Branching on symmetry in a 2-RDM bound: 12 electrons in 8 orbitals of glyoxylic acid with its O5–H7 bond stretched to 1.70 Å

Glyoxylic acid (C₂H₂O₃, SMILES O=CC(=O)O, with its heavy atoms numbered from the left), with its O5–H7 bond stretched from 0.97 to 1.70 Å. It lies in the xy plane. Bond lengths in Å: C3–O4 1.20. We keep 12 electrons in 8 atom-centred combinations of RHF/6-31G* orbitals, and freeze the other 26. They are 1 = sp(O5), 2 = sp(O4), 3 = sp(O5→H7), 4 = s(H7), 5 = pz(O5), 6 = pz(C3), 7 = pz(O4), 8 = p(O4).

H = Σ h_pq E_pq + ½ Σ (pq|rs)(E_pq E_rs − δ_qr E_ps), where E_pq = a_p†a_q + b_p†b_q, and a and b annihilate up and down electrons. Our bounds are for this finite model, defined by these rounded integrals, with h_pq = h_qp, (pq|rs) = (qp|rs) = (rs|pq) and all others zero. Repulsion integrals under 3 were replaced by their mean field. All energies are in millihartree.
h11 = −5424, h22 = −5403, h33 = −5295, h44 = −3203, h55 = −5171, h66 = −4115, h77 = −5161, h88 = −5149, h12 = −10, h13 = −195, h14 = −95, h18 = −18, h23 = 17, h24 = −32, h28 = 55, h34 = −68, h38 = −13, h48 = 2, h56 = −71, h57 = −48, h67 = −99
(11|11) = 896, (11|22) = 189, (11|33) = 715, (11|44) = 294, (11|55) = 738, (11|66) = 310, (11|77) = 207, (11|88) = 216, (22|22) = 877, (22|33) = 216, (22|44) = 189, (22|55) = 210, (22|66) = 328, (22|77) = 737, (22|88) = 700, (33|33) = 833, (33|44) = 349, (33|55) = 719, (33|66) = 341, (33|77) = 236, (33|88) = 249, (44|44) = 680, (44|55) = 299, (44|66) = 209, (44|77) = 194, (44|88) = 204, (55|55) = 798, (55|66) = 353, (55|77) = 231, (55|88) = 242, (66|66) = 656, (66|77) = 383, (66|88) = 381, (77|77) = 804, (77|88) = 694, (88|88) = 739
(13|13) = 92, (14|14) = 3, (15|15) = 109, (26|26) = 4, (27|27) = 109, (28|28) = 99, (34|34) = 9, (35|35) = 49, (56|56) = 5, (67|67) = 7, (68|68) = 3, (78|78) = 38
(11|13) = −8, (11|14) = 8, (11|18) = −17, (11|23) = −4, (11|28) = −7, (11|34) = −30, (11|56) = −13, (11|57) = 9, (11|67) = −7, (22|12) = −4, (22|18) = 4, (22|23) = 9, (22|24) = 4, (22|34) = 4, (22|38) = 7, (22|48) = 7, (22|56) = −7, (22|57) = 8, (22|67) = −20, (33|12) = 3, (33|13) = 58, (33|14) = 3, (33|18) = −6, (33|23) = −5, (33|28) = −11, (33|34) = −16, (33|56) = −6, (33|57) = 8, (33|67) = −6, (44|13) = 38, (44|14) = −15, (44|24) = −7, (44|28) = −16, (55|12) = 3, (55|13) = 15, (55|14) = 8, (55|18) = −6, (55|23) = −5, (55|28) = −9, (55|34) = −22, (55|56) = −5, (55|57) = 8, (55|67) = −8, (66|12) = 4, (66|13) = −14, (66|14) = 4, (66|18) = 10, (66|23) = −3, (66|56) = −7, (66|67) = −7, (77|18) = 6, (77|23) = 4, (77|24) = 4, (77|34) = 4, (77|38) = 7, (77|48) = 6, (77|56) = −9, (77|57) = 7, (77|67) = −11, (88|18) = 7, (88|23) = 3, (88|24) = 4, (88|34) = 4, (88|38) = 7, (88|48) = 6, (88|56) = −8, (88|57) = 6, (88|67) = −7
(13|14) = −11, (13|34) = 7, (13|56) = −3, (15|16) = −8, (15|35) = 25, (15|45) = 6, (16|35) = −3, (26|27) = −12, (28|48) = 4

We want a narrow window on the energy E of the lowest singlet. Does symmetry help more than further positivity conditions? The variational 2-RDM (two-electron reduced density matrix) lower bound, or bootstrap, is a semidefinite program. Its unknowns are the one- and two-body moments (expectation values), and it minimizes ⟨H⟩ under conditions that the true state meets. The moments that it finds, the minimizer, need not be those of any state. They can be taken real, and averaged over spin rotations and the changes of orbitals' signs that leave H unchanged. We start with the sum rules ⟨N⟩ = 12, ⟨E_pq N⟩ = 12⟨E_pq⟩ and ⟨S²⟩ = 0, and with ⟨O†O⟩ ≥ 0 for every O that removes two electrons (the P condition), adds two (Q) or moves one (G). Our plan from the start is to branch on a symmetry. In the first step we compare that with some cheap conditions, and then we set a target for the gap. At each later step we try further conditions, going on to larger ones, up to a limit, if none gains much. We shortlist them by their results, and from that list keep the cheapest that meets the target, or else the cheapest that gains at least half as much as the best.

For orbital 1, say, α1 = a1†a1, β1 = b1†b1, α1′ = 1 − α1, n1 = E11, m1 = 2 − n1, q1 = n1 − 1, S1 is its spin, and s1 projects on single occupation. A configuration lists the number of electrons in each orbital. The upper bound comes from a trial state, here the lowest singlet eigenvector, at −34846.539. Its main configurations, with their weights rounded down, are 22112112 35.0%, 22112022 21.3%, 22202112 11.0%, 22202022 8.5%, 22111122 5.2%, 22201122 4.0%. Numbers are computed in floating point unless they are called proved. Proved bounds are rounded outwards. Unproved energies and gains can be off by 1 in their last digit, as we round them so that they add up. Working uses the printed numbers, an expectation value given without working uses the unrounded moments, and a 0 may be a small number rounded.

Step 1. P, Q and G give −34850.234, which leaves a gap of 3.695. We show a few of the moments, rounded, in units of 10⁻⁴. We mostly pick ones that differ a lot from the trial state's, or that a test below depends on.
moment | meaning | trial state | minimizer
q6 | excess electrons in pz(C3) | −2102 | −2024
s6 | pz(C3) singly occupied | 5844 | 5962
S3·S7 | spin correlation of sp(O5→H7) and pz(O4) | −35 | −94
S4·S5 | spin correlation of s(H7) and pz(O5) | −45 | −97
S5·S6 | spin correlation of pz(O5) and pz(C3) | −723 | −838
E65 | an electron from pz(O5) to pz(C3) | 4308 | 4402
E75 | an electron from pz(O5) to pz(O4) | −2943 | −2994
Against the trial state, the minimizer changes the terms of H that move no electrons by −5.89. Among the others, it saves most on moving an electron from pz(O5) to pz(C3) (−2.92).

To find the numbered tests, we scan thousands of simple inequalities at the minimizer, and pick a few that it breaks, favouring short ones with a large estimated gain.

(1) X = q6 + q7, the electrons in pz(C3) and pz(O4) less 2, takes integer values, so X² ≥ X.
⟨X⟩ = ⟨q6 + q7⟩ = −2024 + 3756 = 1732
⟨X²⟩ = ⟨2 − s6 − s7 + 2 q6q7⟩ = 20000 − 5962 − 5487 + 2(−3417) = 1717
⟨½X(X − 1)⟩ = ½(1717) − ½(1732) = −7.5, which is impossible. The trial state gives 28.1. Mixing in 7.5/35.6 ≈ 21% of the trial state would repair it, so alone it can close at most that much of the gap.

Erdahl's T2 condition is ⟨O†O + OO†⟩ ≥ 0 for any sum O of products of a creator followed by two annihilators. The three-body terms cancel. T2′ extends T2 by letting each of its two squares add its own single annihilators, on any of the same orbitals, to O. Braces limit O to some orbitals. Three sets in braces give the orbitals for each of O's three factors. Doublet or quartet limits O to that spin.
A condition's cost is its number of Lagrange multipliers: one for an equation or inequality, and r(r + 1)/2 for each spin block with r rows, which makes 6304 for P, Q and G. Its least eigenvalue is that of its matrix at the current minimizer, in the moments' units, with a row for each distinct product of operators. Its gain is the rise in the bound when we add it and solve again.
To search for good orbitals for a type of condition, we estimate the gains of many choices, solve with up to three of the most promising, and list the best. Other candidates may just take the orbitals of a numbered test. In all we solve with 10 conditions, and list 6.
condition | cost | least eigenvalue | gain
(1) alone | 1 | – | 0.015
(1) for every choice of orbitals | 28 | – | 0.015
T2′ on {2,4} | 81 | −0.13 | 0.000
quartet T2 on {3,5,6,7} | 300 | −23 | 0.293
doublet T2 on {3,4,8}†{6,7}{5,6,7} | 300 | −29 | 0.329
quartet T2 on {1,3,4,5,6,7,8}†{3,6,7}{5,6,7} | 903 | −76 | 0.748

Now consider symmetry. Every term of H changes the number of electrons in {5,6,7} by an even amount, so an eigenstate can be taken to have a definite parity there, which is that of the number of singly occupied orbitals.
{5,6,7} is even in the trial state, which requires four inequalities. The minimizer does worst on s5 − s6 + s7 ≥ 0, with ⟨s5 − s6 + s7⟩ = 1765 − 5962 + 5487 = 1290, which passes this test.

We can ask that a few orbitals have a positive reduced density matrix, with only the electron numbers and spins that the other orbitals can complete. Its higher moments are new unknowns, shared with any other condition on those orbitals.
We can add the density matrix of such a set with both parities, or branch: solve once with only its even states and once with only its odd ones, and take the lower of the two bounds.
orbitals | both parities | even | odd | gain
{5,6,7} | −34849.782 | −34849.746 | −34731.163 | 0.488
As planned, we branch on {5,6,7}, which gains less than the best of the conditions above, even though we put a low cap on their cost. The density matrix with both parities already gives 0.452 of that gain. Adding all of T1 instead, as defined below, would gain 1.504 at a cost of 15792. The odd branch is already above the trial state, so only the even one needs more work, and its gap is 3.207. We set a target of 0.7. From now on, a density matrix keeps only the states that can occur in that branch.

Step 2. The unit is now 10⁻⁵.
moment | meaning | trial state | minimizer
m5m8 | holes in pz(O5) times holes in p(O4) | 194 | 954
S3·S7 | spin correlation of sp(O5→H7) and pz(O4) | −354 | −901
S4·S7 | spin correlation of s(H7) and pz(O4) | 329 | 846
S5·S6 | spin correlation of pz(O5) and pz(C3) | −7234 | −8049
E65 | an electron from pz(O5) to pz(C3) | 43079 | 43824

T1 is like T2, but for products of three annihilators. The negative eigenvalues of the whole T1 matrix, over spin orbitals, add up to −7171 in those units, with most weight on products of the orbitals 446 (18%), 447 (15%), 337 (13%) and 336 (9%). Those of T2 add up to −70842, led by 3†46 (6%), 4†37 (6%), 3†47 (5%) and 4†36 (5%).

(2) X = β6 + β7 − α4 − β5′ takes integer values, so X(X − 1) ≥ 0.
⟨½X(X − 1)⟩ = ⟨α4 + β5′ + α4β5′ − α4β6 − α4β7 − β5′β6 − β5′β7 + β6β7⟩ = 38519 + 8704 + 2543 − 15720 − 25399 − 8672 − 8676 + 8667 = −34, which is impossible. The trial state gives 35. So alone it can close at most 34/69 ≈ 49% of the gap.

(3) This tests the amplitude for moving an electron from pz(O5) to pz(C3) with the T2 operators u = b8†a5b5, v = b8†b5a6 and w = b4†a5b5, writing (u,v) for ⟨u†v + vu†⟩.
(u,u) = ⟨α5β5β8′ + α5′β5′β8⟩ = ⟨β8′ + α5′β5′ − α5′β8′ − β5′β8′⟩ = 438 + 183 − 240 − 237 = 144
(v,v) = ⟨β5α6β8′ + β5′α6′β8⟩ = ⟨β5′ − β5′α6 − β5′β8′ + α6β8′⟩ = 8704 − 3306 − 237 + 281 = 5442
(w,w) = ⟨β4′α5β5 + β4α5′β5′⟩ = ⟨1 − β4 − α5′ − β5′ + β4α5′ + β4β5′ + α5′β5′⟩ = 100000 − 38519 − 8704 − 8704 + 2543 + 3015 + 183 = 49814
(u,v) = ⟨a6†a5β5′ − a6†a5β8′⟩ = 817 − 57 = 760
(u,w) = ⟨−b4†b8 + b4†b8α5′ + b4†b8β5′⟩ = −(−3432) + (−768) + (−642) = 2022
(v,w) = ⟨a6†b4†b8a5⟩ = −1902
For O = 20u − 3v − w, (O,O) = 400(144) + 9(5442) + 49814 − 120(760) − 40(2022) + 6(−1902) = −27100, which is impossible. The trial state gives 22291. So alone it can close at most 27100/49391 ≈ 55% of the gap.

A triangle inequality says that the probabilities of an occupation pattern on three spin orbitals and of its opposite have a nonnegative sum. A density matrix has a row for each allowed state. Higher moments are chosen to make the least eigenvalue as large as possible, even where kept conditions share them.
We solve with 16 conditions, and list 11.
condition | cost | least eigenvalue | gain
(3) alone | 1 | – | 0.023
(2) alone | 1 | – | 0.040
density matrix of {4,5,6,7} | 159 | −75 | 0.887
T2′ on {6,7}†{3}{1,3,4} | 220 | −985 | 0.202
density matrix of {4,5,6,8} | 375 | −13 | 0.357
T2 on {1,3,4} | 423 | −5.3 | 0.011
T2 on {5,6,7}†{4}{1,2,3,4,8} | 456 | −1388 | 0.410
T1 on {1,3,4,6,7} | 875 | −1290 | 0.224
quartet T2 on {1,3,4,5,6,7,8}†{3,6,7}{5,6,7} | 903 | −919 | 0.358
quartet T2 on {3,5,6}†{3,5,6,7,8}{4,5,6,7,8} | 1035 | −900 | 0.567
all triangle inequalities | 1120 | 6.3 | 0.000
We keep the density matrix of {4,5,6,7}, and the gap falls to 2.320.

Step 3. The unit is now 10⁻⁴.
moment | meaning | trial state | minimizer
m5m8 | holes in pz(O5) times holes in p(O4) | 19 | 98
S4·S8 | spin correlation of s(H7) and p(O4) | −16 | −50
S5·S6 | spin correlation of pz(O5) and pz(C3) | −723 | −793
E65 | an electron from pz(O5) to pz(C3) | 4308 | 4363
E65² | a pair from pz(O5) to pz(C3) | 513 | 377

The negative eigenvalues of T1 add up to −247, led by 445 (17%), 344 (15%), 668 (7%) and 566 (6%). Those of T2 add up to −2768, led by 8†45 (3%), 5†68 (3%), 4†67 (3%) and 3†67 (3%).

(4) This tests the amplitude for moving an electron from pz(O5) to pz(C3) with the T2 operators u = b8†a5b5, v = b8†a5b6, w = b4†a5b5 and x = b8†a6b6.
(u,u) = ⟨α5β5β8′ + α5′β5′β8⟩ = ⟨β8′ + α5′β5′ − α5′β8′ − β5′β8′⟩ = 14
(v,v) = ⟨α5β6β8′ + α5′β6′β8⟩ = ⟨α5′ − α5′β6 − α5′β8′ + β6β8′⟩ = 533
(w,w) = ⟨β4′α5β5 + β4α5′β5′⟩ = ⟨1 − β4 − α5′ − β5′ + β4α5′ + β4β5′ + α5′β5′⟩ = 4980
(x,x) = ⟨α6β6β8′ + α6′β6′β8⟩ = ⟨1 − α6 − β6 − β8′ + α6β6 + α6β8′ + β6β8′⟩ = 3087
(u,v) = ⟨−b6†b5α5′ + b6†b5β8′⟩ = −82
(u,w) = ⟨−b4†b8 + b4†b8α5′ + b4†b8β5′⟩ = 215
(u,x) = ⟨a6†b6†b5a5⟩ = 188
(v,w) = ⟨b4†b6†b8b5⟩ = 167
(v,x) = ⟨−a6†a5 + a6†a5β6 + a6†a5β8′⟩ = −1242
(w,x) = 0
For O = 18u + 6v − w + x, (O,O) = 324(14) + 36(533) + 4980 + 3087 + 216(−82) − 36(215) + 36(188) − 12(167) + 12(−1242) − 2(0) = −3801, which is impossible. The trial state gives 1279.

We solve with 12 conditions, and list 8.
condition | cost | least eigenvalue | gain
T2 on {4,8}†{5,6}{5,6} | 39 | −13 | 0.116
T2 on {2,4} | 39 | −1.9 | 0.021
density matrix of {2,3,4} | 91 | −0.31 | 0.034
T2′ on {4,8}†{5,6}{5,6} | 139 | −13 | 0.116
density matrices of {1,2,4}, {2,3,4}, {2,4,7} and {2,4,8} | 353 | −0.31 | 0.083
density matrix of {4,5,6,8} | 375 | −1.2 | 0.547
T1 on {4,5,6,7,8} | 875 | −9.6 | 0.127
quartet T2 on {3,5,6}†{3,5,6,7,8}{4,5,6,7,8} | 1035 | −20 | 0.476
The last addition has raised the gain of the density matrix of {4,5,6,8} from 0.357 to 0.547. We keep the density matrix of {4,5,6,8}, and the gap falls to 1.773.

Step 4. The unit is now 10⁻⁵.
moment | meaning | trial state | minimizer
q4 | excess electrons in s(H7) | −22809 | −22546
S3·S7 | spin correlation of sp(O5→H7) and pz(O4) | −354 | −704
S4·S7 | spin correlation of s(H7) and pz(O4) | 329 | 651
S4·S8 | spin correlation of s(H7) and p(O4) | −158 | −262
E65 | an electron from pz(O5) to pz(C3) | 43079 | 43336
Against the trial state, the minimizer changes the terms of H that move no electrons by −1.35. Among the others, it saves most on moving an electron from pz(O5) to pz(C3) (−0.81), then a pair from sp(O4) to pz(O4) (−0.34).

The negative eigenvalues of T1 add up to −1668, led by 344 (14%), 445 (12%), 566 (8%) and 334 (7%). Those of T2 add up to −17843, led by 4†34 (3%), 3†45 (3%), 3†44 (2%) and 3†34 (2%).

(5) This tests a diagonal element of T2 on sp(O5→H7), s(H7) and p(O4), with u = b8†a3a4.
(u,u) = ⟨α3α4β8′ + α3′α4′β8⟩ = ⟨1 − α3 − α4 − β8′ + α3α4 + α3β8′ + α4β8′⟩ = 100000 − 62196 − 38727 − 295 + 923 + 164 + 111 = −20, which is impossible. The trial state gives 11.3.

We solve with 25 conditions, and list 12. From a long list like this one we also drop some at random, but never the best of all.
condition | cost | least eigenvalue | gain
T2 on {2,4} | 39 | −10 | 0.012
(5) for every choice of orbitals | 168 | – | 0.017
T2′ on {2,7}†{5}{2,6,7} | 231 | −14 | 0.007
density matrices of {1,2,4}, {2,3,4}, {2,4,5} and {3,4,8} | 353 | −4.3 | 0.175
T1 on {2,5,6,7,8} | 875 | −24 | 0.019
quartet T2 on {3,5,6}†{3,5,6,7,8}{4,5,6,7,8} | 1035 | −28 | 0.048
quartet T2 on {5,6,8}†{2,4,5,6,7}{3,4,5,6,7} | 1035 | −46 | 0.120
T2′ on {2,3,5,6}†{2,5}{4,6,7} | 2130 | −44 | 0.096
quartet T2 on {1,2,5,6,8}†{2,3,4,8}{1,3,4,5,6,7,8} | 6105 | −64 | 0.292
all of T1 | 15792 | −235 | 0.380
T2′ on {1,2,3,4,5,6,7,8}†{2,3,4}{1,3,4,6,7} | 29856 | −405 | 0.827
T2 on {1,2,3,4,5,6,7,8}†{3,4}{1,2,3,4,5,6,7,8} | 30660 | −367 | 0.872
The last addition has cut the gain of quartet T2 on {3,5,6}†{3,5,6,7,8}{4,5,6,7,8} from 0.476 to 0.048. We keep T2′ on {1,2,3,4,5,6,7,8}†{2,3,4}{1,3,4,6,7}, and the gap falls to 0.946.

Step 5. The unit is now 10⁻⁴.
moment | meaning | trial state | minimizer
S3·S7 | spin correlation of sp(O5→H7) and pz(O4) | −35 | −52
S4·S5 | spin correlation of s(H7) and pz(O5) | −45 | −60
S4·S7 | spin correlation of s(H7) and pz(O4) | 33 | 48
E48 | an electron from p(O4) to s(H7) | −635 | −685
E65 | an electron from pz(O5) to pz(C3) | 4308 | 4331

The negative eigenvalues of T2 add up to −685, led by 3†67 (4%), 6†34 (3%), 2†57 (2%) and 5†34 (2%).

We solve with 6 conditions, and list 5.
condition | cost | least eigenvalue | gain
density matrix of {2,4,5,6} | 375 | −0.25 | 0.163
all triangle inequalities | 1120 | 0.49 | 0.000
T2 on {2,3,4,5,6,7} | 27531 | −10 | 0.132
T2 on {1,2,3,4,5,6,7,8}†{3,4}{1,2,3,4,5,6,7,8} | 30660 | −7.1 | 0.127
T2′ on {2,3,5,6,7,8}†{4,5,6,7}{2,3,5,6,7,8} | 36762 | −10 | 0.278
We keep T2′ on {2,3,5,6,7,8}†{4,5,6,7}{2,3,5,6,7,8}, and the gap falls to 0.668.

That meets the target. Without branching, the same additions and the density matrix of {5,6,7} with both parities would leave 0.752. For comparison, the even branch would leave 1.994 with all of T1 at a cost of 15792, or 0.060 with all of T2′ at a cost of 164856.

For the conditions that we kept, the Lagrange multipliers write H as a constant plus terms with nonnegative expectation values (a sum-of-squares certificate, too long to print). Rounding them and the trial state, checking in exact arithmetic and rounding the result outwards proves that the odd branch is at least −34731.163, and that −34847.207 ≤ E ≤ −34846.538.
Evaluating the certificate in the trial state shows where the remaining gap is, rounded so as to add up: 0.092 in Q, 0.234 in G, 0.031 in the density matrix of {4,5,6,7}, 0.026 in the density matrix of {4,5,6,8}, 0.155 in T2′ on {1,2,3,4,5,6,7,8}†{2,3,4}{1,3,4,6,7} and 0.130 in T2′ on {2,3,5,6,7,8}†{4,5,6,7}{2,3,5,6,7,8}. The other conditions have under 0.001 each.